Ten bosons on Haldane's sphere at 2l = 17 with V₀ repulsion

N = 10 bosons share the 18 orbitals of one Landau level on a sphere, a finite shell with l = 17/2. That is one flux quantum below the value 2l = 2 N − 2 of Laughlin's ν = 1/2 state. With n_m the number of pairs of angular momentum 2l − m (m even), and Haldane's pseudopotentials V_m as coefficients,
H = n₀.
Bound the ground-state energy E.

After allowing for any numerical error, bounds are rounded outwards (lower ones down, upper ones up). Gaps come from the printed numbers.

The 9 numbers n_m ≥ 0 sum to 45. Spread evenly over the pair states they give 9.21, the mean energy of all 8,436,285 states. The occupations 100004000000400001 of the L_z orbitals give E ≤ 4.39. An unrestricted condensate (0.1 s) gives E ≤ 5.76. The best vector in 165,821 occupation states (7 s) gives E ≤ 0.70. Gaps to the best upper bound are given as shares of the 8.51 gained below that mean.

Minimizing ⟨H⟩ over mean n_m, under conditions that every state obeys, bounds E from below. The rank-k density multipole has the square G_k = 10 + 2 Σ R_k(m) n_m ≥ 0, where the 6j symbol in R_k(m) = 18(−1)^m{17/2 17/2 17−m; 17/2 17/2 k} makes it a polynomial in x = (17 − m)(18 − m)/161.5 − 1: R₁ = x, R₂ = (969 x² + 6 x − 323)/640.
The G_k with k ≤ 6 leave the bound at the trivial 0. So does the full linear program, which leaves a gap of 8.2%.

In all, 0.00 ≤ E ≤ 0.70. The lower bound doesn't even rule out a zero-energy state.

The mean n_m at each optimum, and the structure factor from all the unrounded n_m (uncertified):
m | x | spread evenly | linear program | best trial
0 | 0.89 | 9.21 | 0 | 0.70
2 | 0.49 | 8.16 | 15.13 | 12.82
4 | 0.13 | 7.11 | 0 | 7.34
6 | −0.18 | 6.05 | 18.73 | 7.12
8 | −0.44 | 5.00 | 1.80 | 5.96
10 | −0.65 | 3.95 | 1.23 | 4.62
12 | −0.81 | 2.89 | 1.52 | 3.36
14 | −0.93 | 1.84 | 6.58 | 2.15
16 | −0.99 | 0.79 | 0 | 0.93
G_k/10 for k = 1, …, 12, linear program: 0, 0, 0, 1.31, 0, 1.09, 3.59, 2.03, 1.27, 0, 1.80, 2.20.
Best trial: 0.04, 0.10, 0.28, 0.63, 1.14, 1.61, 1.80, 1.75, 1.63, 1.54, 1.52, 1.53.

With the same H and other fluxes, these conditions give only E ≥ 0, and the upper bounds are 1.71 at 2l = 15, 1.18 at 2l = 16, 0.70 at 2l = 17 and 0.01 at 2l = 18.
The cusp E(16) + E(18) − 2E(17) lies between −1.40 and 1.19, which leaves its sign open.